Band bottom of a rectangular array of antidots with plane group p2gg

A particle in the infinite continuum has H = −∇²/(4π²) + V. The cell is spanned by perpendicular vectors of lengths 1 and 1.25. With centres in fractional coordinates, V = 0.6 in discs of radius 0.21 centred at (0.2, 0.2), (0.3, 0.7), (0.7, 0.3) and (0.8, 0.8); and V = 0 elsewhere. Bound its least energy E₀.

Bounds are rounded outwards (lower ones down, upper ones up), and each term in a sum's upper bound is rounded up. Percentage widths come from the printed numbers.

The discs fill f = 4×π×0.21²/1.25 ≈ 0.443342 of the cell. So ⟨V⟩ ≈ 0.266005, its variance is σ² ≈ 0.08884, and 0 ≤ E₀ ≤ 0.2661. Wave vectors are listed in the reciprocal basis, so exp(2πi G·r) is periodic for integers G = (h, j), and |G|² = h² + 0.64j². The ground state is periodic, and every wave but the constant has kinetic energy t = |G|² ≥ 0.64. Temple's bound is ⟨V⟩ − σ²/(0.64 − ⟨V⟩) ≥ 0.028. Capping all those t at 0.64 lowers H to 0.64 + V minus 0.64 times the projector on the constant. So E is a lower bound if 0.64 + V − E is positive, with harmonic mean at least 0.64. At E = 0.1572 that mean is 1/(0.443342/1.0828 + 0.556658/0.4828) ≈ 0.64003.

The Fourier coefficients are V(G) = V f F S, where F = 2J₁(x)/x at x = 2π|G| × radius, and S is the mean of exp(−2πi G·r) over the centres. Let w sum |V(G)|² over a set of equivalent G, so that by Parseval the w total σ². Among the first shells, it vanishes for (0, 1), (1, 0) and (0, 3). Off the constant, H ≥ t, so by the Schur complement any E below 0.64 with Σ w/(t − E) ≤ ⟨V⟩ − E is a lower bound. Try E = 0.2402, with F and w calculated from unrounded values:

G | count | t | x | F | S | w | w/(t − 0.2402) ≤
(1, 1) | 4 | 1.64 | 1.69 | 0.683 | 0.095 | 0.001204 | 0.00087
(0, 2) | 2 | 2.56 | 2.11 | 0.537 | −0.809 | 0.02673 | 0.01153
(1, 2) | 4 | 3.56 | 2.49 | 0.401 | −0.559 | 0.01425 | 0.00430
(2, 0) | 2 | 4 | 2.64 | 0.348 | −0.809 | 0.01125 | 0.00300
(2, 1) | 4 | 4.64 | 2.84 | 0.278 | −0.559 | 0.006851 | 0.00156

The remaining 0.02856, or 32% of σ², has t ≥ 6.56 and adds at most 0.00452. The total, 0.02578, is under ⟨V⟩ − E ≥ 0.02580, so E₀ ≥ 0.2402, which beats 0.1572.

Now keep all waves below t = Λ, and write [g] for a function's matrix in them. Schur's bound subtracts ([V²] − [V]²)/(Λ − E) from [V]. Capping the kinetic energy at Λ replaces [V] by [1/(Λ + V − E)]⁻¹ − Λ + E, since a positive g is at least [1/g]⁻¹. Either way, E is a lower bound if t plus that matrix has no eigenvalue below E.

waves | Λ | Ritz (upper) | Schur | capped | width/(⟨V⟩ − E₀) | time
1 | 0.640 | 0.27 | 0.10 | 0.15 | 592% | 5 ms
9 | 2.56 | 0.266 | 0.227 | 0.232 | 168% | 5 ms
23 | 6.56 | 0.2470 | 0.2424 | 0.2426 | 22% | 6 ms
71 | 18.6 | 0.24602 | 0.24509 | 0.24511 | 4.5% | 14 ms
199 | 51.6 | 0.24579 | 0.24559 | 0.24559 | 0.99% | 43 ms
603 | 153 | 0.245745 | 0.245705 | 0.245705 | 0.20% | 0.5 s

So 0.245705 ≤ E₀ ≤ 0.245745. The table's percentages take ⟨V⟩ − E₀ as 0.02026. From 71 waves on, the width falls about as Λ^−1.5. The Ritz state has kinetic energy 0.020, and 38% of its weight in the discs, which fill 44%.

Second-order perturbation theory has Σw/t ≈ 0.00073 + 0.01044 + 0.00400 + 0.00281 + 0.00148, plus at most 0.00436. Its energy, in [0.2421, 0.2466], isn't placed on either side of E₀ by these bounds.

At other strengths:

V scaled by | ⟨V⟩ | capped, one wave | E₀ from 199 waves
−1 | −0.2660 | −0.3931 | [−0.28705, −0.28685]
0.25 | 0.0665 | 0.0581 | [0.06520, 0.06522]
1 | 0.2660 | 0.1572 | [0.24559, 0.24579]
4 | 1.0640 | 0.2435 | [0.7715, 0.7742]